Sum-rule bounds on the polarizability of BSi⁺

BSi⁺ has a bond of 2.52 Å, with z pointing from B to Si. Ĥ is the Coulomb Hamiltonian of 6 electrons (12 more are frozen) in 6 orbitals: 5σ² 6σ² 7σ² of Hartree–Fock (RHF) in aug-cc-pVDZ, and the 3 virtual combinations spanning their coupled response to an electric field along x. Its rounded integrals define a finite-basis problem, not the continuum one. Energies are in Eh, with totals counted from E(RHF) = −313.121 Eh. The Fock levels are 5σ −0.859 (72% on Si), 6σ −0.709 (62% on B), 7σ −0.502 (52% on Si), v₁ −0.238 (85% on Si), v₂ −0.134 and v₃ 0.335. Percentages are uncertified weights of orbitals on atoms and, below, of vectors in excitations i → a of the RHF determinant (only the largest are listed).

ψ is the lowest of 92 ¹A₁ states (in C₂v). An excited state n, at ω above it, has strength s = |⟨n|X|ψ⟩|², where X sums the electrons' coordinates. Bound α_xx = 2Σs/ω in atomic units, from the sums m_k = Σsωᵏ, which are expectation values in ψ, and a sharp floor under ω. Bounds are rounded outwards. Widths are taken from the printed bounds; other table entries, intermediate steps and diagnostics use unrounded values.

X takes ψ into 83 excited ¹B₁ states, as 46% 5σ → v₁ and 42% 6σ → v₂. The lowest (95% 7σ → v₁) has ω ≥ Δ = 0.040. Both ψ and Δ come from an untimed diagonalization, and are then verified. The sums are m₀ = 4.33185, m₁ = 1.67563, m₂ = 0.682822 and m₃ = 0.286531. Putting every ω at Δ gives Unsöld's α_xx ≤ 2m₀/Δ = 8.6637/0.040 ≈ 217. The mean is a₁ = m₁/m₀ = 0.38682, so by convexity α_xx ≥ 8.6637/0.38682 ≈ 22.3. With the variance b₁² = m₂/m₀ − a₁² ≈ 0.00800, the worst case is a 2×2 matrix with elements a₁, b₁ and a* that has one level at Δ. That needs a* = 0.040 + 0.00800/(0.38682 − 0.040) ≈ 0.06307, so α_xx ≤ 8.6637/(0.38682 − 0.00800/0.06307) ≈ 33.4. From m₃ the true element is a₂ ≈ 0.2596, and 8.6637/(0.38682 − 0.00800/0.2596) ≈ 24.3 is a lower bound again. In general the sums through m_2k fix k Lanczos steps, and α_xx = 2m₀/(a₁ − b₁²/(a₂ − b₂²/…)). As the derivatives of 1/ω alternate in sign, this is too low when cut off after a_k (Gauss), and too high when closed by the a* that puts a pole at Δ (Radau):
k | a_k | b_k | a* | α_xx ≥ | ≤ | width/middle
1 | 0.3868 | 0.08945 | 0.06307 | 22.3 | 33.4 | 40%
2 | 0.2596 | 0.3565 | 0.6870 | 24.3 | 31.1 | 25%
3 | 0.8231 | 0.3410 | 0.8942 | 27.8 | 30.8 | 10%
4 | 1.463 | 0.5881 | 0.6483 | 29.2 | 30.6 | 4.7%
5 | 1.053 | 0.6583 | 1.110 | 29.81 | 30.51 | 2.3%
6 | 1.629 | 0.4825 | 0.4883 | 30.15 | 30.46 | 1.0%
7 | 1.009 | 0.6441 | 0.8376 | 30.25 | 30.43 | 0.59%
8 | 1.222 | 0.5668 | 0.8760 | 30.332 | 30.418 | 0.28%
9 | 1.215 | 0.4924 | 0.7546 | 30.378 | 30.414 | 0.12%

The 9 steps take 0.9 ms. At k = 2, Gauss puts the rounded strengths 0.910 at 0.213 and 3.421 at 0.433, and Radau 0.210 at 0.040, 4.088 at 0.401 and 0.034 at 0.893. The uncertified spectrum's main lines are 0.192 at 0.040 (95% 7σ → v₁), 2.10 at 0.393 (73% 6σ → v₂) and 1.45 at 0.427 (92% 5σ → v₁). Radau's pole at Δ gives 34% of its bound, and the real level 31% of α_xx. The upper side has 9.1% of the unrounded slack. The oscillator strengths sum to 2m₁ = 3.35, against 6 active electrons.

For comparison, coupled Hartree–Fock with all electrons and all of aug-cc-pVDZ gives α_xx = 39.7 (uncertified). At a frequency ν < 0.040, 2/ω becomes 1/(ω − ν) + 1/(ω + ν). At k = 9, the ν² coefficient of α_xx lies in [5930, 6075], and α_xx(ν) in:
ν | k = 1 | k = 2 | k = 9
0.012 | [22.4, 34.7] | [24.3, 32.1] | [31.312, 31.373]
0.024 | [22.4, 41.0] | [24.4, 37.0] | [35.57, 35.83]
0.036 | [22.5, 91.1] | [24.6, 76.1] | [65.3, 71.0]

Changing B–Si from 2.52 Å, with new orbitals:
B–Si | Δ | m₀ | a₁ | b₁ | α_xx at k = 1 | at k = 9
2.90 Å | 0.046 | 6.116 | 0.4007 | 0.0355 | [30.5, 32.6] | [31.6053, 31.6086]
3.40 Å | 0.040 | 6.554 | 0.3806 | 0.0224 | [34.4, 35.6] | [34.6089, 34.6108]
4.00 Å | 0.032 | 6.785 | 0.3644 | 0.0333 | [37.2, 40.8] | [37.849, 37.865]

So α_xx rises at each step from 2.52 Å to 4.00 Å.